The mixture A₁₀B₂ in a three-dimensional trap, with Gaussian forces

Ten bosons A of mass 1 and two bosons B of mass 3 move in ℝ³, each with p²/2m + ½mx² (ħ = ω = 1). A pair at distance r has V = −0.2 exp(−r²) for AA, V = −0.4 exp(−r²) for AB and V = 0.2 exp(−r²) for BB. E is the ground-state energy.

Bounds, including those on the pairs' levels, are rounded outwards (lower ones down, upper ones up). The gap and percentages come from the printed numbers.

The total mass is 10 + 6 = 16. Post's identity makes H − 3/2 a sum of pair terms ½wp² + ½kr² + V, with k = mm′/16 and w = (m + m′)²/(16mm′). Bazley's projection certifies their levels.
pair | number | k | w | √(wk) | first order | level ≥
AA | 45 | 1/16 | 1/4 | 0.1250 | 0.1875 − 0.0385 | 0.1429
AB | 20 | 3/16 | 1/3 | 0.2500 | 0.3750 − 0.1122 | 0.2467
BB | 1 | 9/16 | 1/4 | 0.3750 | 0.5625 + 0.0930 | 0.6523
So E ≥ 1.5 + 45 × 0.1429 + 20 × 0.2467 + 0.6523 = 13.5168.

The internal kinetic energy of A₁₀ and B₂ can be reshared, since any normalized mix of pᵢ − P/N, pⱼ − P′/N′ and two species' relative momentum is conjugate to r, with P and P′ their total momenta. A share s from N bosons of total mass M gives like pairs w = 4s/M, and n unlike pairs √w = Σ√(s(N − 1)²/Mn) + √((M + M′)²/16MM′n). A gives 0.61 (was 5/8) to AA and 0.39 (was 3/8) to AB; B gives 0.79 (was 5/8) to AB and 0.21 (was 3/8) to BB (0.34 s to optimize).
pair | w, rounded down | √(wk) | first order | level ≥
AA | 0.61 × 2/5 ≥ 0.24400 | 0.12349 | 0.1852 − 0.0390 | 0.1400
AB | [√(0.39 × 81/200) + √(0.79 × 1/120) + √(1/75)]² ≥ 0.35287 | 0.2572 | 0.3858 − 0.1095 | 0.2609
BB | 0.21 × 2/3 ≥ 0.14000 | 0.2806 | 0.4209 + 0.1090 | 0.5259
Now E ≥ 1.5 + 45 × 0.1400 + 20 × 0.2609 + 0.5259 = 13.5439.

From above take exp(−½Σar²), with a = 0.079 for AA, 0.25 for AB and 0.52 for BB. A pair has ⟨r²⟩ = (3/2)R and ⟨exp(−r²)⟩ = (1 + R)^(−3/2), where R is its resistance in a network of conductances a. Modes within A have stiffness 10 × 0.079 + 2 × 0.25 = 1.29 and within B have stiffness 10 × 0.25 + 2 × 0.52 = 3.54. Energies are rounded up.
pair | R | (3/4)a(1/m + 1/m′) | (3/4)kR | ⟨V⟩ | all such pairs
AA | 2/1.29 ≈ 1.5504 | 0.11850 | 0.07268 | −0.04910 | 6.39360
AB | (9/10)/1.29 + (1/2)/3.54 + 1/5.000 ≈ 1.0389 | 0.25000 | 0.14610 | −0.13739 | 5.17420
BB | 2/3.54 ≈ 0.56497 | 0.26000 | 0.23835 | 0.10216 | 0.60051
With the centre of mass, E ≤ 13.6684.

So 13.5439 ≤ E ≤ 13.6684. The gap 0.1245 is 2.5% of the trial state's Σ|⟨V⟩| = 5.06, and resharing closed 18% of Post's. Gaussians of the unrounded widths overshoot the reshared levels by totals of 0.0727 for AA, 0.0510 for AB and 0.0004 for BB, leaving 0.0004 for the trial state's extra kinetic energy and rounding. Attraction wins, as E is below the free 18.

Changing only AB gives:
V for AB | A's share to AB | Post | reshared | upper
0.4 exp(−r²) | 0.19 | 18.026 | 18.330 | 18.503
−0.2 exp(−r²) | 0.34 | 14.878 | 14.904 | 14.994
−0.8 exp(−r²) | 0.48 | 10.322 | 10.563 | 10.777